The ground-state spin of Fe₇ as a sulfide-bridged trigonal prism with one end capped

Site 1 is Fe²⁺ (s = 2); sites 2…7 are Fe³⁺ (s = 5/2). H = Σ J Sᵢ·Sⱼ over 12 bonds (model values, cm⁻¹):
J = 300 on 2–3, 2–4, 3–4, 5–6, 5–7, 6–7
J = 250 on 1–2, 1–3, 1–4
J = 200 on 2–5, 3–6, 4–7
Without diagonalizing, which total spin from 0 to 17 has the least energy E(S)? M is the total Sᶻ.

Bounds, including those in the coupled state's steps, are rounded outwards (lower ones down, upper ones up) unless marked “about”. Differences and the percentage come from the printed bounds.

Lieb–Mattis fails on the loop 1–2–3–1, with its 3 antiferromagnetic bonds. A best collinear state turns 3, 4, 5 down and frustrates 1–2, 3–4, 6–7, for an energy −18750 + 2×5000 = −8750 and |M| = 2.

S(A) sums the spins on the sites A, and a ⊗ b → c gives the sizes of two spins and of their sum. In a coupled state Sᵢ acts as gᵢS(A) (projection theorem), with g = 1 at first. Joining A to B adds the energy K times the product S(A)·S(B), where K = Σ J gᵢgⱼ over the bonds between them:
  Align S(4,6) to 5: g = 1/2.
  S₃ with S(4,6), 5/2 ⊗ 5 → 5/2: product (8.75 − 8.75 − 30)/2 = −15, K = 300×(1/2) + 200×(1/2) = 250, energy −3750; g scales by (8.75 − 15)/8.75 = −5/7 and 12/7.
  S(3,4,6) with S₇, 5/2 ⊗ 5/2 → 1: product (2 − 8.75 − 8.75)/2 = −7.75, K = 200×(6/7) + 300×(6/7) = 3000/7, energy −23250/7; g scales by 1/2 and 1/2.
  S(3,4,6,7) with S₅, 1 ⊗ 5/2 → 3/2: product (3.75 − 2 − 8.75)/2 = −3.5, K = 300×(3/7) + 300×(1/2) = 1950/7, energy −975; g scales by (2 − 3.5)/3.75 = −2/5 and 7/5.
  S₁ with S(3…7), 2 ⊗ 3/2 → 7/2: product (15.75 − 6 − 3.75)/2 = 3, K = 250×(1/7) + 250×(−6/35) = −50/7, energy −150/7; g scales by (6 + 3)/15.75 = 4/7 and 3/7.
  S(1,3…7) with S₂, 7/2 ⊗ 5/2 → 1: product (2 − 15.75 − 8.75)/2 = −11.25, K = 250×(4/7) + 300×(3/49) + 300×(−18/245) + 200×(3/5) = 12700/49, energy < −2915.8.
So min E ≤ −3750 − 23250/7 − 975 − 150/7 − 2915.8 < −10983, with S = 1. A matrix-product state certifies E(1) ≤ −11754. Any sector with a lower bound above that is out.

Split H − 950M into solvable pieces, whose minima add up to a lower bound. M′ is a piece's own M:
  200 S₂·S₅ − 200M′ is least at 5/2 ⊗ 5/2 → 0: 200×(−8.75) − 200×0 = −1750; likewise S₃·S₆ and S₄·S₇
  25 S(2,3,4)² is least at spin 1/2: 25×0.75 = 18.75
  150 S(5,6,7)² − 750M′ is least at spin 3/2: 150×3.75 − 750×(3/2) = −562.5
  125 S(1,2,3,4)² − 750M′ is least at spin 5/2: 125×8.75 − 750×(5/2) = −781.25
Bonds in several pieces get their full J: 250 + 50 = 300 on 2–3 (and bonds equivalent by symmetry). The pieces' fields total 750 on 1; 750 + 200 = 950 on 2…7. The field missing on single spins costs at most 200×2 = 400. Subtract the squares' s(s+1) terms, 8625. The sum is −3×1750 + 18.75 − 562.5 − 781.25 − 400 − 8625 = −15600, so at M = S, E(S) ≥ −15600 + 950S. That reaches −11754 at S ≈ 4.05, and excludes S ≥ 5.

A moment bound minimizes ⟨H⟩ requiring only ⟨O†O⟩ ≥ 0 for spin polynomials O of a given degree (at degree 3, scalars and vectors on connected sites), and that S² acts as S(S+1) in the moments used. Optimality adds two facts about a sector's lowest state: ⟨[H, Sᵢ·Sⱼ×Sₖ]⟩ = 0, and ⟨[O, [H, O]]⟩ ≥ 0 for O = Σ c Sᵢ·Sⱼ. Certified bounds on E(S) (costs are for S = 1), with a dash where one wasn't run:
S | multiplets | degree 1 (6 moments, <0.1 s) ≥ | degree 2 (56, <0.1 s) ≥ | + optimality (56, <0.1 s) ≥ | + degree 3 (286, 0.2 s) ≥ | trial ≤
0 | 475 | −13535 | −11993 | −11918 | −11730 | −11691
1 | 1365 | −13638 | −12048 | −11970 | −11797 | −11754
2 | 2085 | −13438 | −11874 | −11786 | −11631 | −11616
3 | 2555 | −13015 | −11387 | – | – | –
4 | 2745 | −12374 | −10677 | – | – | –
The spins not listed are already excluded.

Degree 1 removes none; degree 2 removes S = 3 and 4; optimality removes none; degree 3 removes S = 0 and 2. E(1) is enclosed to 43 cm⁻¹ (0.37% of 11754). So the ground state has S = 1, and not the collinear 2. The lowest level of another spin lies between −11730 + 11754 = 24 and −11691 + 11797 = 106 cm⁻¹ higher. In H − hM, no higher spin crosses before h = −11631 + 11754 = 123 cm⁻¹, about 132 T at g = 2 (0.9337 cm⁻¹ per tesla).

Uncertified mean ⟨Sᶻᵢ⟩ at M = S = 1 in the last relaxation (trial state in brackets): 1.44 (1.44) on {1}, −0.28 (−0.27) on {2,3,4}, 0.13 (0.12) on {5,6,7}. Over all sites they add up to M, apart from rounding.